Glauber dynamics of the three-state Potts model on the breathing kagome lattice

Every site of the breathing kagome lattice (each site has 2 up-triangle bonds and 2 down-triangle bonds) has a colour a, b or c. A configuration's weight has a factor 5/6 per up-triangle bond with equal colours and 1/4 per down-triangle bond with equal colours. At rate 1 each site is redrawn given the rest. Bound the generator's least nonzero decay rate Δ, for all large periodic systems whose sides are multiples of 6 cells.

All bounds and ranges are rounded outwards (lower limits down, upper ones up).

Dobrushin's bound. A one-site difference between two coupled copies heals at rate 1. It spreads to a neighbour no faster than its influence, the total variation by which it changes that neighbour's law. So Δ ≥ 1 − Σ influence. Throughout, outside neighbours are treated as independent, even if shared or adjacent, which only adds cases. A site's law, as one neighbour (the partner) changes, with one row for each value of its odds, up to symmetry:
other neighbours | odds a:b:c without the partner | odds if the partner is a, b, c | influence (decimals rounded up)
up-triangle bond:
up-triangle a, down-triangle bc | 10:3:3 | 25:9:9, 20:5:6, 20:6:5 | 85/1333
up-triangle a, down-triangle bb | 40:3:48 | 100:9:144, 80:5:96, 40:3:40 | 0.0873
up-triangle a, down-triangle ab | 5:6:24 | 25:36:144, 5:5:24, 5:6:20 | 32/527
up-triangle a, down-triangle aa | 5:96:96 | 25:576:576, 5:80:96, 5:96:80 | 16/181
down-triangle bond:
up-triangle ab, down-triangle c | 10:10:3 | 5:20:6, 20:5:6, 40:40:3 | 15/31
up-triangle ab, down-triangle a | 5:20:24 | 5:80:96, 5:5:24, 5:20:6 | 270/527
up-triangle aa, down-triangle b | 25:9:36 | 25:36:144, 100:9:144, 25:9:9 | 4347/8815
up-triangle aa, down-triangle a | 25:144:144 | 25:576:576, 25:36:144, 25:144:36 | 108/205
Here 1 − (2·16/181 + 2·108/205) is about −0.23, so it fails.

Pairs. Minus the generator is a sum H of projectors hₓ = 1 − (conditional average over site x), which commute unless adjacent, so H² ≥ H + Σ{h,h′} over bonds. Also {h,h′} ≥ −c(h + h′), with c the two sites' maximal correlation given the rest. The largest distinct values:
bond | their odds without each other | joint weights | c²
up-triangle | 5:96:96, 5:96:96 | [[125,2880,2880], [2880,46080,55296], [2880,55296,46080]] | 256/32761
down-triangle | 25:144:144, 25:144:144 | [[625,14400,14400], [14400,20736,82944], [14400,82944,20736]] | 11664/42025
So the largest c on each bond equals the largest influence, and this gains nothing on Dobrushin.

Clusters. A semidefinite program shares the products in H² among the connected sets of k sites, so that each set's Σb{h,h′} + Σah is ≥ 0 for every boundary. Then Δ ≥ 1 − Σa, summed over the sets that contain a site.
k | shapes | boundary cases | Δ ≥ (each a constant) | Δ ≥ (each a depends on the neighbours) | unknowns in the latter | seconds
2 | 2 | 342 | fails (≈ −0.23) | fails (≈ −0.11) | 108 | 0.3

Upper bound. Δ ≤ ⟨H²⟩/⟨H⟩ for any test function. Take Σεₓuₓ, with u = 1, 0, 0 on a, b, c and ε having phases in multiples of π/3 whose differences have mean cosine −1/2 on up-triangle bonds and −1/2 on down-triangle bonds (averaging over the pattern's symmetric images gives every such bond that mean). With dₓ = hₓuₓ, the ratio is 1 + 2Σ_bonds Re(ε*ε′)⟨dd′⟩/Σ_sites |ε|²⟨d²⟩. Each average lies between its extremes over all boundary conditions of a surrounding patch:
patch | ⟨d²⟩ | ⟨dd′⟩ up-triangle | ⟨dd′⟩ down-triangle | Δ ≤
7 sites (0.03 s) | 0.156 to 0.181 | 0.00656 to 0.00872 | 0.0531 to 0.0706 | 0.671
10 sites (0.1 s) | 0.16 to 0.177 | 0.00691 to 0.00841 | 0.0546 to 0.0692 | 0.653
12 sites (0.6 s) | 0.16 to 0.175 | 0.00693 to 0.00827 | 0.0557 to 0.068 | 0.643
Per cell, the last is 1 + (−3·0.00693 − 3·0.0557)/(3·0.175). So Δ ≤ 0.643, and none of these lower bounds is positive.